Temple and Lehmann bounds for a charge with two screening lengths in the d wave

In the continuum in three dimensions, H = −½∇² + V(r) in atomic units, with V(r) = −(12e^(−r) + 10e^(−4r))/r. Bound the lowest level E with ℓ = 2, using N-term polynomials in r times r³ e^(−4r) or in r² times r³ e^(−1.75r²) as reduced radial functions. Errors are relative to the binding energy.

Bounds are rounded outwards (lower ones down, upper ones up). Errors and the gap come from the printed numbers.

Temple's bound, E ≥ ⟨H⟩ − σ²/(ρ − ⟨H⟩) with σ² = ⟨H²⟩ − ⟨H⟩², follows from (H − E)(H − ρ) ≥ 0. It needs a ρ above ⟨H⟩ and no higher than the rest of this sector's spectrum. Bargmann's limit on the number of levels, ∫ r max(−V, 0) dr/2.5 ≈ 5.800, doesn't exclude a second one, but a validated node count does, so ρ = 0. For reference, node counting gives −1.243373 < E < −1.243372. The tables give the N-term Ritz upper bound, that state's variance and Temple bound, and Lehmann's lower bound. Brackets give errors from the middle of the node count's interval.

For u = r³ e^(−4r), Hu/u = 12/r − 8 − 12e^(−r)/r − 10e^(−4r)/r. ⟨1/r⟩ = 4/3 ≈ 1.333333, ⟨e^(−r)/r⟩ = 1048576/1594323 ≈ 0.6576936 and ⟨e^(−4r)/r⟩ = 256/2187 ≈ 0.1170553, so ⟨H⟩ ≈ −1.06288. The square is 144/r² − 192/r + 64 − 288e^(−r)/r² + 192e^(−r)/r + 144e^(−2r)/r² − 240e^(−4r)/r² + 160e^(−4r)/r + 240e^(−5r)/r² + 100e^(−8r)/r², so ⟨H²⟩ ≈ 307.200 − 256.000 + 64.000 − 340.948 + 126.277 + 100.663 − 67.424 + 18.729 + 45.186 + 6.667 ≈ 4.350 and σ² ≈ 3.220. Temple subtracts 3.220/1.063 ≈ 3.029.
With u normalized and ru added, the matrices of 1, H and H² are S ≈ [[1, 0.875], [0.875, 0.875]], H ≈ [[−1.06288, −0.846825], [−0.846825, −0.433727]] and G ≈ [[4.34968, 3.82938], [3.82938, 4.41989]]. From the unrounded entries, Ritz's equation is λ² − 1.08069λ − 2.34162 ≈ 0. Lehmann's bound, the best Temple bound in the span, is the root below ρ of det(G − ρH − λ(H − ρS)), here λ² − 0.385526λ − 17.8083 ≈ 0.
N | Ritz | its σ² | its Temple bound | Lehmann
1 | −1.06 (15%) | 3.22 | −4.10 (230%) | −4.10 (230%)
2 | −1.082 (13%) | 3.20 | −4.04 (225%) | −4.04 (225%)
3 | −1.218 (2.0%) | 1.19 | −2.20 (77%) | −1.87 (50%)
4 | −1.229 (1.2%) | 0.726 | −1.82 (46%) | −1.64 (32%)
6 | −1.2420 (0.11%) | 0.128 | −1.35 (8.6%) | −1.297 (4.3%)
8 | −1.24322 (0.012%) | 0.0211 | −1.261 (1.4%) | −1.2508 (0.60%)
At N = 8 (70 ms), the Ritz state's innermost 1% of probability carries 80% of σ², and its outermost 1% carries 1%.

For u = r³ e^(−1.75r²), Hu/u = 12.25 − 6.125r² − 12e^(−r)/r − 10e^(−4r)/r. ⟨r²⟩ = 1, ⟨e^(−r)/r⟩ ≈ 0.4788023 and ⟨e^(−4r)/r⟩ ≈ 0.05250761, so ⟨H⟩ ≈ −0.145704. The square is 150.0625 − 150.0625r² + 37.515625r⁴ − 294e^(−r)/r + 147r e^(−r) + 144e^(−2r)/r² − 245e^(−4r)/r + 122.5r e^(−4r) + 240e^(−5r)/r² + 100e^(−8r)/r², so ⟨H²⟩ ≈ 150.06250 − 150.06250 + 48.23438 − 140.76789 + 52.05622 + 45.82698 − 12.86436 + 3.09324 + 12.40597 + 1.21235 ≈ 9.19689 and σ² ≈ 9.17566. Temple subtracts 9.17566/0.145704 ≈ 62.97.
Adding r²u gives S ≈ [[1, 1], [1, 1.28571]], H ≈ [[−0.145704, −0.126997], [−0.126997, 0.933577]] and G ≈ [[9.19689, 5.33336], [5.33336, 11.2531]]. From the unrounded entries, Ritz's equation is λ² − 3.50083λ − 0.532540 ≈ 0. Lehmann's is λ² + 54.5566λ − 493.244 ≈ 0.
N | Ritz | its σ² | its Temple bound | Lehmann
1 | −0.1457 (88%) | 9.176 | −63.2 (4980%) | −63.2 (4980%)
2 | −0.146 (88%) | 9.31 | −64.0 (5050%) | −62.5 (4930%)
3 | −0.67 (46%) | 8.32 | −13.1 (954%) | −9.84 (691%)
4 | −0.697 (44%) | 9.17 | −13.9 (1020%) | −9.80 (688%)
6 | −0.897 (28%) | 9.49 | −11.5 (825%) | −6.57 (428%)
8 | −1.0035 (19%) | 9.469 | −10.44 (740%) | −5.38 (333%)
At N = 8 (1.6 s), the Ritz state's innermost 1% of probability carries 66% of σ², and its outermost 1% carries 2%.

With ρ = 0, the tables give at best −1.2508 ≤ E ≤ −1.24322, a gap of 0.61%.